From D towards DQG, one inequality at a time: SCHCHO with its S–C1–C2–O dihedral at 150°, (6e, 6o)

The model geometry is planar Cs, with these bond lengths in Å: C1–S 1.61; C1–C2 1.49; C2–O 1.20; C1–H1 1.10; C2–H2 1.11. Angles: S–C1–C2 122°, O–C2–C1 122°, H1–C1–C2 115°, H2–C2–C1 115°. Dihedral: S–C1–C2–O 180°. From there the two halves turn rigidly about C1–C2, until the dihedral S–C1–C2–O is 150°. H is the Coulomb Hamiltonian of 6 electrons in the 6 natural orbitals of a singlet CASSCF/cc-pVDZ solution, with 16 inner orbitals kept full. This finite model is defined by its integrals in double precision, and its lower bounds say nothing about the continuum.

Orbitals (main atomic weights):
1: σ(C1–C2); C1 2p 36%, C2 2p 24%, C2 2s 21%
2: σ(C2–O); O 2p 57%, C2 2p 31%
3: π(C2–O); O 2p 62%, C2 2p 36%
4: π*(C2–O); C2 2p 58%, O 2p 36%
5: σ*(C2–O); C2 2s 32%, C2 2p 21%, O 2p 21%
6: σ*(C1–C2); C2 2p 39%, C1 2p 25%, C1 2s 15%

The determinant Φ with occupations |222000⟩ lies at −549.2586 hartree. E is H's lowest singlet eigenvalue, in millihartree (mEh) from there, and −E will be called the correlation energy. Starting from the D lower bound, how much does each short violated inequality of type Q or G buy?

Energy bounds are rounded outwards (lower ones down, upper ones up). The gaps and percentages that follow come from the printed numbers.

⟨H⟩ is linear in the one- and two-electron density matrices (the moments), so its minimum under conditions that every state obeys is a lower bound, here certified in interval arithmetic. The minimizing moments are called the optimum. With annihilators a, occupations n = a†a and their total N, ⟨B†B⟩ ≥ 0 for any linear combination B of monomials aa (D), a†a† (Q) or a†a (G). The moments are spin-invariant, and obey the sum rules ⟨X(N − 6)⟩ = ⟨XS_z⟩ = 0 for X = 1 or a†a.

Full CI (175 singlet functions) gives a state Ψ with the leading weights |222000⟩ 0.950, |220200⟩ 0.026, |211110⟩ 0.0091, |022002⟩ 0.0032, |202020⟩ 0.0027, |022011⟩ 0.0015 and occupations 1.985, 1.980, 1.934, 0.067, 0.021, 0.014. Ψ proves E ≤ −90.95 and is numerically exact, so a lower bound's gap to that is its own slack. D gives E ≥ −2690.8, a gap of 2859% of the correlation energy, and DQG gives E ≥ −95.92 (5.5%, in 0.1 s). Each step below finds a few monomials that expose a violation in the last optimum, imposes the condition on all their combinations (a small block of its matrix), and minimizes again. Progress is given as a share of the way from D to DQG. Moments are uncertified, and those of the D optimum include the occupations 2.952, 2.809, 0.002, 0.002, 0.218, 0.019.

Step 1. The optimum violates G on orbitals 1 [σ(C1–C2)] and 2 [σ(C2–O)]. For B = a†₁↑a₂↓, B†B = (1−n₁↑)n₂↓ = n₂↓ − n₁↑n₂↓ has the mean 0.006 in Ψ, but −1.878 in that optimum. Then E ≥ −1865.2, up by 825.6, and 32% of the way.

Step 2. The optimum violates G on orbitals 1 [σ(C1–C2)] and 2 [σ(C2–O)]. Take B₁ = a†₁↑a₂↓ and B₂ = a†₂↑a₁↓.
rounded mean of | Ψ | after step 1
B₁†B₁ = (1−n₁↑)n₂↓ = n₂↓ − n₁↑n₂↓ | 0.006 | 0.000
B₂†B₂ = n₁↓(1−n₂↑) = n₁↓ − n₁↓n₂↑ | 0.009 | −0.021
B₁†B₂ = a†₂↓a₁↑a†₂↑a₁↓ = −a†₂↑a†₂↓a₁↓a₁↑ | −0.002 | 1.235
The last column's −0.021 for B₂ is already impossible, and the cross term makes it worse. For B = B₁ − B₂, ⟨B†B⟩ = 0.000 − 0.021 − 2×1.235 = −2.491, against 0.019 in Ψ. Then E ≥ −1780.9, up by 84.3, and 35% of the way.

Step 3. The optimum violates G on orbitals 1 [σ(C1–C2)] and 3 [π(C2–O)]. For B = a†₁↑a₃↓, B†B = (1−n₁↑)n₃↓ = n₃↓ − n₁↑n₃↓ has the mean 0.006 in Ψ, but −1.682 in that optimum. Then E ≥ −1536.3, up by 244.6, and 44% of the way.

Step 4. The optimum violates G on orbitals 1 [σ(C1–C2)], 2 [σ(C2–O)], 3 [π(C2–O)] and 4 [π*(C2–O)]. Take B₁ = a†₃↓a₄↓ and B₂ = a†₁↑a₂↑.
rounded mean of | Ψ | after step 3
B₁†B₁ = (1−n₃↓)n₄↓ = n₄↓ − n₃↓n₄↓ | 0.032 | 0.224
B₂†B₂ = (1−n₁↑)n₂↑ = n₂↑ − n₁↑n₂↑ | 0.007 | −0.176
B₁†B₂ = a†₄↓a₃↓a†₁↑a₂↑ = a†₁↑a†₄↓a₃↓a₂↑ | 0.000 | −0.766
The last column's −0.176 for B₂ is already impossible, and the cross term makes it worse. For B = B₁ + B₂, ⟨B†B⟩ = 0.224 − 0.176 − 2×0.766 = −1.484, against 0.039 in Ψ. Then E ≥ −1417.8, up by 118.5, and 49% of the way.

Step 5. The optimum violates G on orbitals 2 [σ(C2–O)] and 3 [π(C2–O)]. Take B₁ = a†₃↓a₂↓ and B₂ = a†₂↑a₃↑.
rounded mean of | Ψ | after step 4
B₁†B₁ = n₂↓(1−n₃↓) = n₂↓ − n₂↓n₃↓ | 0.031 | 0.139
B₂†B₂ = (1−n₂↑)n₃↑ = n₃↑ − n₂↑n₃↑ | 0.008 | −0.067
B₁†B₂ = a†₂↓a₃↓a†₂↑a₃↑ = a†₂↑a†₂↓a₃↓a₃↑ | 0.002 | −0.890
The last column's −0.067 for B₂ is already impossible, and the cross term makes it worse. For B = B₁ + B₂, ⟨B†B⟩ = 0.139 − 0.067 − 2×0.890 = −1.708, against 0.043 in Ψ. Then E ≥ −1391.8, up by 26.0, and 50% of the way.

Step 6. The optimum violates G on orbitals 1 [σ(C1–C2)] and 3 [π(C2–O)]. Take B₁ = a†₃↓a₁↓ and B₂ = a†₁↑a₃↑.
rounded mean of | Ψ | after step 5
B₁†B₁ = n₁↓(1−n₃↓) = n₁↓ − n₁↓n₃↓ | 0.033 | 0.235
B₂†B₂ = (1−n₁↑)n₃↑ = n₃↑ − n₁↑n₃↑ | 0.007 | 0.000
B₁†B₂ = a†₁↓a₃↓a†₁↑a₃↑ = a†₁↑a†₁↓a₃↓a₃↑ | 0.002 | −0.685
In the last column B₂ has a mean square of about zero, which by Cauchy–Schwarz leaves no room for such a cross term. For B = B₁ + B₂, ⟨B†B⟩ = 0.235 + 0.000 − 2×0.685 = −1.135, against 0.044 in Ψ. Then E ≥ −1357.2, up by 34.6, and 51% of the way.

Step 7. The optimum violates G on orbitals 1 [σ(C1–C2)], 3 [π(C2–O)] and 4 [π*(C2–O)]. Take B₁ = a†₁↑a₃↓ and B₂ = a†₁↑a₄↓.
rounded mean of | Ψ | after step 6
B₁†B₁ = (1−n₁↑)n₃↓ = n₃↓ − n₁↑n₃↓ | 0.006 | 0.000
B₂†B₂ = (1−n₁↑)n₄↓ = n₄↓ − n₁↑n₄↓ | 0.001 | −0.148
B₁†B₂ = (1 − n₁↑)a†₃↓a₄↓ | 0.000 | 0.489
The last column's −0.148 for B₂ is already impossible, and the cross term makes it worse. For B = B₁ − B₂, ⟨B†B⟩ = 0.000 − 0.148 − 2×0.489 = −1.126, against 0.007 in Ψ. Then E ≥ −1220.1, up by 137.1, and 57% of the way.

Step 8. The optimum violates G on orbitals 1 [σ(C1–C2)] and 2 [σ(C2–O)]. Take B₁ = a†₁↑a₁↓ and B₂ = a†₁↑a₂↓.
rounded mean of | Ψ | after step 7
B₁†B₁ = (1−n₁↑)n₁↓ = n₁↓ − n₁↑n₁↓ | 0.002 | 0.036
B₂†B₂ = (1−n₁↑)n₂↓ = n₂↓ − n₁↑n₂↓ | 0.006 | 0.000
B₁†B₂ = (1 − n₁↑)a†₁↓a₂↓ | −0.002 | 0.615
In the last column B₂ has a mean square of about zero, which by Cauchy–Schwarz leaves no room for such a cross term. For B = B₁ − B₂, ⟨B†B⟩ = 0.036 + 0.000 − 2×0.615 = −1.194, against 0.012 in Ψ. Then E ≥ −1055.7, up by 164.4, and 63% of the way.

Step 9. The optimum violates G on orbitals 1 [σ(C1–C2)], 2 [σ(C2–O)] and 3 [π(C2–O)]. Take B₁ = a†₁↑a₃↓ and B₂ = a†₂↑a₃↓.
rounded mean of | Ψ | after step 8
B₁†B₁ = (1−n₁↑)n₃↓ = n₃↓ − n₁↑n₃↓ | 0.006 | 0.053
B₂†B₂ = (1−n₂↑)n₃↓ = n₃↓ − n₂↑n₃↓ | 0.006 | −0.164
B₁†B₂ = −n₃↓a†₂↑a₁↑ | 0.001 | 0.752
The last column's −0.164 for B₂ is already impossible, and the cross term makes it worse. For B = B₁ − B₂, ⟨B†B⟩ = 0.053 − 0.164 − 2×0.752 = −1.615, against 0.010 in Ψ. Then E ≥ −1024.9, up by 30.8, and 64% of the way.

Step 10. The optimum violates G on orbital 2 [σ(C2–O)]. For B = a†₂↑a₂↓, B†B = (1−n₂↑)n₂↓ = n₂↓ − n₂↑n₂↓ has the mean 0.006 in Ψ, but −0.399 in that optimum. Then E ≥ −1017.8, up by 7.1, and 64% of the way.

Some later steps, taken in the same way:
step | type | the block's lowest eigenvalue | E ≥ | of the way | gap over −E
15 | G | −0.36 | −894.2 | 69% | 883%
20 | G | −0.30 | −802.4 | 73% | 782%
30 | G | −0.20 | −690.9 | 77% | 660%
40 | Q | −0.14 | −587.7 | 81% | 546%

At step 10, withdrawing the block of step 1, 2, 3, 4, 5, 6, 7, 8, 9 or 10 would cost under 0.1, 116.0, under 0.1, 13.6, 69.1, 21.1, 251.6, 194.6, 37.9 or 7.1 mEh. After step 40, the whole matrices still have an eigenvalue of −0.45 in Q and −1.4 in G.